Onsager's bound for 69 ions in a round harmonic trap

69 classical point ions move in three dimensions: 15 of kind A (charge q = 1, stiffness s = 1), 8 of kind B (charge q = 1, stiffness s = 4), 40 of kind C (charge q = 1, stiffness s = 6) and 6 of kind D (charge q = 2, stiffness s = 8). A pair at distance r has the energy qq′/r, and the trap gives each particle qsρ²/2, where ρ is its distance from the centre. Enclose the lowest energy E₀.

Bounds are rounded outwards (lower ones down, upper ones up). Percentage gaps come from the printed bounds.

Onsager's idea is to smear each charge over a ball of radius a. By Newton's theorem that can only lower the repulsions, and it adds the self-energy 3q²/(5a). The result is a charged fluid, whose energy is convex in its density, so it can't lie below the fluid's equilibrium.

The fluid. A layer that encloses the charge y balances at ρ³ = y/s, and adds (3/2)(sy²)^(1/3) per unit charge, whose integral is 0.9(sy⁵)^(1/3). Stiffer kinds lie inside, with empty gaps between them.
kind | y | ρ | energy
D | 0 to 12 | 0 to 1.145 | 113.22
C | 12 to 52 | 1.26 to 2.054 | 1081.90
B | 52 to 60 | 2.351 to 2.466 | 278.77
A | 60 to 75 | 3.915 to 4.217 | 372.84
The total is 1846.73.

Smearing also raises a particle's trap energy by (3/10)qsa². The two costs are least at a³ = q/s, when the ball has the fluid's density, and then total 0.9q²/a. The table uses the unrounded a.
kind | a | cost each | cost in all
A | 1 | 0.9 | 13.50
B | 0.63 | 1.42866 | 11.43
C | 0.5503 | 1.63541 | 65.42
D | 0.63 | 5.71464 | 34.29
Subtracting 124.64 gives E₀ ≥ 1722.0.

The best of 300 numerical descents gives 1722.0 ≤ E₀ ≤ 1734.7. Its particles lie at these ρ:
kind | fluid | crystal | 2a | median distance to the nearest particle of any kind
A | 3.91–4.22 | 15 at 4.01–4.03 | 2.00 | 2.40
B | 2.35–2.47 | 8 at 2.31–2.33 | 1.26 | 1.07
C | 1.26–2.05 | 40 at 1.58–1.75 | 1.10 | 0.92
D | 0.00–1.14 | 6 at 0.74–0.78 | 1.26 | 1.04

Overlapping balls account for 1.4% of the gap (uncertified, from unrounded values): 26 BC pairs within 1.18, the closest at 1.02 (under 0.1%); 97 CC pairs within 1.10, the closest at 0.89 (0.8%); 28 CD pairs within 1.18, the closest at 1.00 (0.1%) and 12 DD pairs within 1.26, the closest at 1.06 (0.5%). The rest is the smeared crystal's energy above the fluid's. Relative to the correlation energy, 112.0, by which the crystal undercuts the 1846.73 of the fluid, the gap is 11%. Other shapes, each at its best size, do no better:
smearing | lower bound | gap
hollow spheres | 1715.8 | 17%
Gaussian clouds | 1717.8 | 15%
balls of one radius, 0.61 | 1718.3 | 15%

By the virial theorem the trap holds a third of E₀, so in any ground state its energy is between 574.0 and 578.3.